What does it cost to align the spins of Es³⁶⁺?

The einsteinium ion Es³⁶⁺ has 63 electrons and a fixed nucleus, with H = Σᵢ(−½∇ᵢ² − 99/rᵢ) + W (continuum, nonrelativistic, atomic units), where W sums 1/rᵢⱼ over 1953 pairs. Bound the lowest energy E(S) at total spin S = 1/2, 11/2, 19/2, 29/2, 39/2, 47/2, 53/2, 61/2 and 63/2, and compare it with the ground state's, E₀.

Bounds, including those on the percentage cost of full polarization, are rounded outwards (lower ones down, upper ones up). Gaps and percentages come from the printed numbers.

The Hartree–Fock determinant [Kr] 4d¹⁰ 4f¹⁴ 5s² 5p ²P° gives E₀ ≤ −29931. A multiplet of spin S or more has a component with 63/2 + S electrons up and 63/2 − S down, which fill levels separately. Without W, shell n holds n² of each at −4900.5/n²:

S | up, by shell | down, by shell | Σ 1/(2n²) | E(S) ≥
1/2 | 1 + 4 + 9 + 16 + 2 | 1 + 4 + 9 + 16 + 1 | 203/50 | −39793
11/2 | 1 + 4 + 9 + 16 + 7 | 1 + 4 + 9 + 12 | 803/200 | −39352
19/2 | 1 + 4 + 9 + 16 + 11 | 1 + 4 + 9 + 8 | 397/100 | −38910
29/2 | 1 + 4 + 9 + 16 + 16 | 1 + 4 + 9 + 3 | 3131/800 | −38359
39/2 | 1 + 4 + 9 + 16 + 21 | 1 + 4 + 7 | 857/225 | −37331
47/2 | 1 + 4 + 9 + 16 + 25 | 1 + 4 + 3 | 11/3 | −35937
53/2 | 1 + 4 + 9 + 16 + 25 + 3 | 1 + 4 | 85/24 | −34712
61/2 | 1 + 4 + 9 + 16 + 25 + 7 | 1 | 223/72 | −30356
63/2 | 1 + 4 + 9 + 16 + 25 + 8 | 0 | 47/18 | −25592

This already excludes S = 63/2 for the ground state. Smearing the 63 electrons to Gaussians of width s lowers their repulsion, and their difference from a screening charge (charges q shaped like exp(−r²/a²)) has a positive Coulomb energy. Dropping that square gives Onsager's inequality W ≥ Σᵢu(rᵢ) − D, with u(r) = maxₛ[Σq erf(r/√(a² + s²))/r − 1/(√(2π)s)] and D = ΣΣqq′/√(π(a² + a′²)). That leaves independent electrons, whose lowest levels we add up. In −½∇² − 99/r + u with no condition on the spin, (q, a) = (1.9, 0.015), (6.4, 0.045), (16.5, 0.11), (37.7, 0.28) gives D ≤ 8663.56 and, per electron, the lower bounds 1s² −4374.33, 2s² −811.59, 2p⁶ −790.60, 3s² −243.19, 3p⁶ −232.36, 3d¹⁰ −211.59, 4s² −94.54, 4p⁶ −89.30, 4d¹⁰ −79.36, 4f¹⁴ −65.55, 5s² −48.87, 5p −46.45, so E₀ ≥ −21692.25 − 8663.56 ≥ −30356.

Refitting the screening for each S, and taking a determinant of that spin, brackets each excitation energy:

S | determinant | E(S) ≤ | E(S) ≥ | E(S) − E₀
1/2 | [Kr] 4d¹⁰ 4f¹⁴ 5s² 5p | −29931 | −30356 | 0 to 425
11/2 | [Kr] 4d¹⁰ 4f¹⁰ 5s 5p³ 5d³ | −29842 | −30258 | 0 to 514
19/2 | [Kr] 4d⁹ 4f⁷ 5s 5p³ 5d⁵ 5f² | −29717 | −30122 | 0 to 639
29/2 | [Ar] 3d¹⁰ 4s² 4p⁵ 4d⁵ 4f⁷ 5s 5p³ 5d⁵ 5f⁷ | −29476 | −29865 | 66 to 880
39/2 | [Ar] 3d⁸ 4s 4p³ 4d⁵ 4f⁷ 5s 5p³ 5d⁵ 5f⁷ 5g⁵ | −28897 | −29260 | 671 to 1459
47/2 | [Ne] 3s² 3p⁵ 3d⁵ 4s 4p³ 4d⁵ 4f⁷ 5s 5p³ 5d⁵ 5f⁷ 5g⁹ | −28067 | −28400 | 1531 to 2289
53/2 | [Ne] 3s 3p³ 3d⁵ 4s 4p³ 4d⁵ 4f⁷ 5s 5p³ 5d⁵ 5f⁷ 5g⁹ 6s 6p² | −27355 | −27661 | 2270 to 3001
61/2 | 1s² 2s 2p³ 3s 3p³ 3d⁵ 4s 4p³ 4d⁵ 4f⁷ 5s 5p³ 5d⁵ 5f⁷ 5g⁹ 6s 6p³ 6d³ | −24005 | −24242 | 5689 to 6351
63/2 | 1s 2s 2p³ 3s 3p³ 3d⁵ 4s 4p³ 4d⁵ 4f⁷ 5s 5p³ 5d⁵ 5f⁷ 5g⁹ 6s 6p³ 6d⁴ | −19535 | −19734 | 10197 to 10821

Here are the certificates for four of these rows. For S = 19/2, (q, a) = (2.8, 0.018), (11.4, 0.063), (24.3, 0.17), (24.2, 0.41) and D ≤ 8107.02 (the unrounded sum of self-energies near 174, 823, 1386, 570 and cross terms near 550, 449, 186, 1724, 750, 1495). For S = 29/2, (q, a) = (2.4, 0.017), (9.2, 0.055), (24.1, 0.15), (27, 0.43) and D ≤ 7829.99 (the unrounded sum of self-energies near 135, 614, 1545, 676 and cross terms near 433, 432, 170, 1566, 647, 1612). For S = 53/2, (q, a) = (2.3, 0.017), (8.7, 0.054), (16.5, 0.16), (35.1, 0.44) and D ≤ 6483.36 (the unrounded sum of self-energies near 124, 559, 679, 1117 and cross terms near 399, 266, 207, 959, 777, 1396). For S = 63/2, (q, a) = (2.6, 0.028), (9.4, 0.091), (22.6, 0.24), (28, 0.53) and D ≤ 5355.14 (the unrounded sum of self-energies near 96.3, 387, 849, 590 and cross terms near 290, 274, 155, 934, 552, 1227). Lower bounds on the filled levels:

subshell | S = 19/2 | S = 29/2 | S = 53/2 | S = 63/2
1s | 1↑ 1↓ −4386.39 | 1↑ 1↓ −4394.16 | 1↑ 1↓ −4450.82 | 1↑ −4562.70
2s | 1↑ 1↓ −823.44 | 1↑ 1↓ −830.24 | 1↑ 1↓ −878.08 | 1↑ −935.88
2p | 3↑ 3↓ −802.44 | 3↑ 3↓ −809.34 | 3↑ 3↓ −859.15 | 3↑ −925.35
3s | 1↑ 1↓ −254.23 | 1↑ 1↓ −259.70 | 1↑ −289.92 | 1↑ −314.65
3p | 3↑ 3↓ −243.52 | 3↑ 3↓ −249.10 | 3↑ −280.93 | 3↑ −308.18
3d | 5↑ 5↓ −223.03 | 5↑ 5↓ −228.91 | 5↑ −264.64 | 5↑ −295.48
4s | 1↑ 1↓ −101.76 | 1↑ 1↓ −105.39 | 1↑ −118.78 | 1↑ −129.33
4p | 3↑ 3↓ −96.59 | 3↑ 2↓ −100.29 | 3↑ −114.22 | 3↑ −125.53
4d | 5↑ 4↓ −86.87 | 5↑ −90.74 | 5↑ −105.92 | 5↑ −118.12
4f | 7↑ −73.78 | 7↑ −77.94 | 7↑ −95.26 | 7↑ −107.49
5s | 1↑ −51.48 | 1↑ −52.92 | 1↑ −57.87 | 1↑ −62.62
5p | 3↑ −49.03 | 3↑ −50.46 | 3↑ −55.52 | 3↑ −60.49
5d | 5↑ −44.53 | 5↑ −45.96 | 5↑ −51.23 | 5↑ −56.36
5f | 2↑ −38.75 | 7↑ −40.18 | 7↑ −45.64 | 7↑ −50.49
5g | empty | empty | 9↑ −39.01 | 9↑ −43.12
6s | empty | empty | 1↑ −33.93 | 1↑ −35.93
6p | empty | empty | 2↑ −32.70 | 3↑ −34.77
6d | empty | empty | empty | 4↑ −32.56

So E(19/2) ≥ −22014.25 − 8107.02 ≥ −30122, E(29/2) ≥ −22034.81 − 7829.99 ≥ −29865, E(53/2) ≥ −21176.95 − 6483.36 ≥ −27661 and E(63/2) ≥ −14378.05 − 5355.14 ≥ −19734. As −29865 > −29931, every ground state of Es³⁶⁺ has S ≤ 27/2. S = 19/2 is not excluded: its determinant is 214 above the best one, but its gap is 405. Between neighbouring rows the bounds prove E(29/2) < E(39/2), E(39/2) < E(47/2), E(47/2) < E(53/2), E(53/2) < E(61/2) and E(61/2) < E(63/2).

Each gap, split by evaluating the steps in the determinant, against its exchange energy X (uncertified):

S | gap | smearing loss | dropped square | the rest | X | gap/X
1/2 | 425 | 185 | 238 | 2 | 442 | 0.96
11/2 | 416 | 182 | 231 | 3 | 436 | 0.95
19/2 | 405 | 176 | 226 | 3 | 430 | 0.94
29/2 | 389 | 168 | 218 | 3 | 427 | 0.91
39/2 | 363 | 155 | 205 | 3 | 421 | 0.86
47/2 | 333 | 140 | 189 | 4 | 410 | 0.81
53/2 | 306 | 128 | 175 | 3 | 404 | 0.76
61/2 | 237 | 95 | 140 | 2 | 372 | 0.64
63/2 | 199 | 74 | 123 | 2 | 347 | 0.57

From S = 1/2 to 63/2 the antiparallel pairs, which no Fermi hole keeps apart, go from 992 to 0, and the smearing loss from 42% to 21% of X. Full polarization costs between 34.0% and 35.7% of the total binding energy.